Gap of an Ising-like XXZ ferromagnet on the square bilayer

Spins ½ sit on the square bilayer (each site has 4 in-plane bonds and 1 interlayer bond). H sums a term h over the bonds: P + (1/2)Q on in-plane bonds and (1/2)P + (1/2)Q on interlayer bonds, where P projects on |↑↑⟩ − |↓↓⟩ and Q on the singlet. Bound the least nonzero level Δ in the limit of large tori.

All bounds are rounded outwards (lower ones down, upper ones up). The percentage width comes from the printed bounds.

In Pauli matrices, h = 3/8 − (3/8)XX′ + (1/8)YY′ + (1/8)ZZ′ on in-plane bonds and h = 1/4 − (1/4)XX′ on interlayer bonds. The two uniform products of |↑⟩ ± |↓⟩ have zero energy, and overlap by 0 per site.

Upper bounds. Call one ground state's spin 0 and the orthogonal spin 1. Then h on in-plane bonds gives 01 the energy 3/4, with amplitude 1/4 for 01 ↔ 10; h on interlayer bonds gives 01 the energy 1/2, with amplitude 0 for 01 ↔ 10. Waves of a few flips become orthogonal to both ground states on large tori. One flip spread evenly over all sites costs 4 × 1 + 1 × 1/2 = 9/2. The best one-flip Bloch wave found gives Δ ≤ 2.50001.

Lower bounds come from H² ≥ γH. In H², products of disjoint bonds are ≥ 0, and adjacent ones obey {h,h′} ≥ −c(h + h′), with c set by the worse parity sector of three spins:
in-plane then in-plane, on ↑↑↑, ↓↓↑, ↓↑↓, ↑↓↓: h + h′ = [[4,−2,0,−2], [−2,3,−1,0], [0,−1,2,−1], [−2,0,−1,3]]/4, {h,h′} = [[8,−6,4,−6], [−6,4,−3,5], [4,−3,2,−3], [−6,5,−3,4]]/16, c = 1/12
in-plane then interlayer, on ↑↑↑, ↓↓↑, ↓↑↓, ↑↓↓: h + h′ = [[3,−2,0,−1], [−2,3,−1,0], [0,−1,2,−1], [−1,0,−1,2]]/4, {h,h′} = [[4,−4,3,−3], [−4,4,−3,3], [3,−3,2,−2], [−3,3,−2,2]]/16, c = (−8 + √78)/28 ≤ 0.03
Also (1/2)h ≤ h² ≤ h on in-plane bonds and h² = (1/2)h on interlayer bonds. So the weakest bonds, the in-plane ones, are left with γ = 1/2 − 6 × 1/12 − 2 × 0.03 ≈ −0.060, which proves nothing.

Knabe's argument squares the star of bonds at each site, which counts each adjacent pair once and each h² twice. The star of 5 has gap 1/2. Then the weakest bonds, the in-plane ones, are left with γ = 1/2 + 1/2 − 1 = 0, which proves nothing.
The squares of bonds have gap 1. Square each instead, correct the count of h², and pay c for the adjacent pairs left over. Then the weakest bonds, the in-plane ones, are left with γ = 3 × 1 − 2 − 2 × 1/12, and Δ ≥ 5/6.

A semidefinite program instead splits H² − γH, sharing out its nearby products and each P and Q among clusters so that every cluster's operator is ≥ 0:
clusters added | shapes so far | unknown weights | Δ ≥ | seconds
three connected sites | 3 | 8 | 0.333 | 0.03
a site with its neighbours and all their mutual bonds | 4 | 15 | 0.499 | 0.05
loops of 4 sites | 6 | 26 | 2.29 | 0.09
all connected sets of 4 | 16 | 95 | 2.484 | 0.2
all connected sets of 5 | 51 | 533 | 2.49995 | 2

So 2.49995 ≤ Δ ≤ 2.50001, a width of 0.0024% of the upper bound.